Ground state of 7 logarithmic charges on the real line beside 1 fixed charge

7 classical unit charges move on the real line, with the pair energy −ln|x − x′|. Each also has the energy U(x) = x²/2 − (3/2)x − 3 ln|x|, from a displaced harmonic trap and a charge 3 fixed at 0. Find the lowest energy E₀, and how many charges lie on each side of 0.

Bounds, including the cost of any other n, are rounded outwards (lower ones down, upper ones up). Gaps come from the printed bounds.

With the order fixed, and the number n of charges left of 0, every term is convex, so the energy lies above its tangent plane and a stationary point is that sector's minimum. Following Stieltjes, let y = Π(x − x_i). The force on x_i from the other mobile charges is y″/(2y′), and must equal U′ = x − 3/2 − 3/x. So xy″ + (−2x² + 3x + 6)y′ vanishes at all 7 zeros of y, and is a multiple of y. The leading power fixes the factor as −14x + λ, with λ still free.

Moving −14xy to the left leaves a tridiagonal eigenvalue problem for λ:
1 ↦ 14x
x ↦ 12x² + 3x + 6
x² ↦ 10x³ + 6x² + 14x
x³ ↦ 8x⁴ + 9x³ + 24x²
x⁴ ↦ 6x⁵ + 12x⁴ + 36x³
x⁵ ↦ 4x⁶ + 15x⁵ + 50x⁴
x⁶ ↦ 2x⁷ + 18x⁶ + 66x⁵
x⁷ ↦ 21x⁷ + 84x⁶
The leading minors of λ minus this matrix, by the three-term recursion, are
λ
λ² − 3λ − 84
λ³ − 9λ² − 234λ + 504
λ⁴ − 18λ³ − 393λ² + 3330λ + 15624
λ⁵ − 30λ⁴ − 465λ³ + 10638λ² + 43056λ − 332640
λ⁶ − 45λ⁵ − 315λ⁴ + 23013λ³ + 1386λ² − 1977480λ + 302400
λ⁷ − 63λ⁶ + 231λ⁵ + 36603λ⁴ − 290088λ³ − 4810860λ² + 24530256λ + 82373760
λ⁸ − 84λ⁷ + 1386λ⁶ + 39312λ⁵ − 1005831λ⁴ − 2585196λ³ + 125325468λ² − 100544976λ − 1780652160

The last has 8 real roots. Each gives a y with a different n, as isolating its zeros in interval arithmetic shows, so every sector is covered. Σx and E use the unrounded zeros.
λ | Σx | zeros | n | E, at least
−19.643 | 20.322 | 0.916, 1.537, 2.167, 2.818, 3.504, 4.251, 5.128 | 0 | −22.9871
−11.555 | 16.278 | −1.679, 1.177, 1.878, 2.574, 3.293, 4.067, 4.967 | 1 | −25.700158
−3.444 | 12.222 | −2.078, −1.183, 1.5, 2.281, 3.05, 3.86, 4.791 | 2 | −25.3391
4.939 | 8.03 | −2.379, −1.555, −0.87, 1.882, 2.749, 3.615, 4.587 | 3 | −22.0273
13.776 | 3.612 | −2.635, −1.85, −1.211, −0.661, 2.327, 3.303, 4.339 | 4 | −15.7256
23.158 | −1.079 | −2.866, −2.107, −1.493, −0.968, −0.517, 2.855, 4.018 | 5 | −6.2990
33.117 | −6.058 | −3.08, −2.341, −1.744, −1.233, −0.791, −0.416, 3.547 | 6 | 6.4617
43.653 | −11.327 | −3.282, −2.558, −1.975, −1.473, −1.036, −0.659, −0.343 | 7 | 22.8682
Each sector attains its E, so −25.700158 ≤ E₀ ≤ −25.700157, with n = 1. Any other n costs at least 0.36 more. For n = 1, y ≈ x⁷ − 16.28x⁶ + 99.27x⁵ − 260.3x⁴ + 146.0x³ + 637.0x² − 1224x + 635.5.

Cluster bounds, for comparison. Averaging over all subsets of m charges, E is 42/(m(m − 1)) times the mean energy of a subset in the weaker field tU, with t = (m − 1)/6. The same equation gives a subset's minimum. The last column is the gap per pair, relative to the unit coupling.
m | t | best positions | minimum | factor | lower bound | gap
2 | 1/6 | −1.577, 3.526 | −1.73162 | 21 | −36.365 | 51%
3 | 1/3 | −1.635, 2.181, 4.207 | −4.70688 | 7 | −32.949 | 35%
4 | 1/2 | −1.657, 1.691, 3.044, 4.533 | −8.65980 | 7/2 | −30.310 | 22%
5 | 2/3 | −1.668, 1.437, 2.465, 3.526, 4.731 | −13.50197 | 21/10 | −28.355 | 13%
6 | 5/6 | −1.675, 1.282, 2.114, 2.952, 3.841, 4.867 | −19.19053 | 7/5 | −26.867 | 5.6%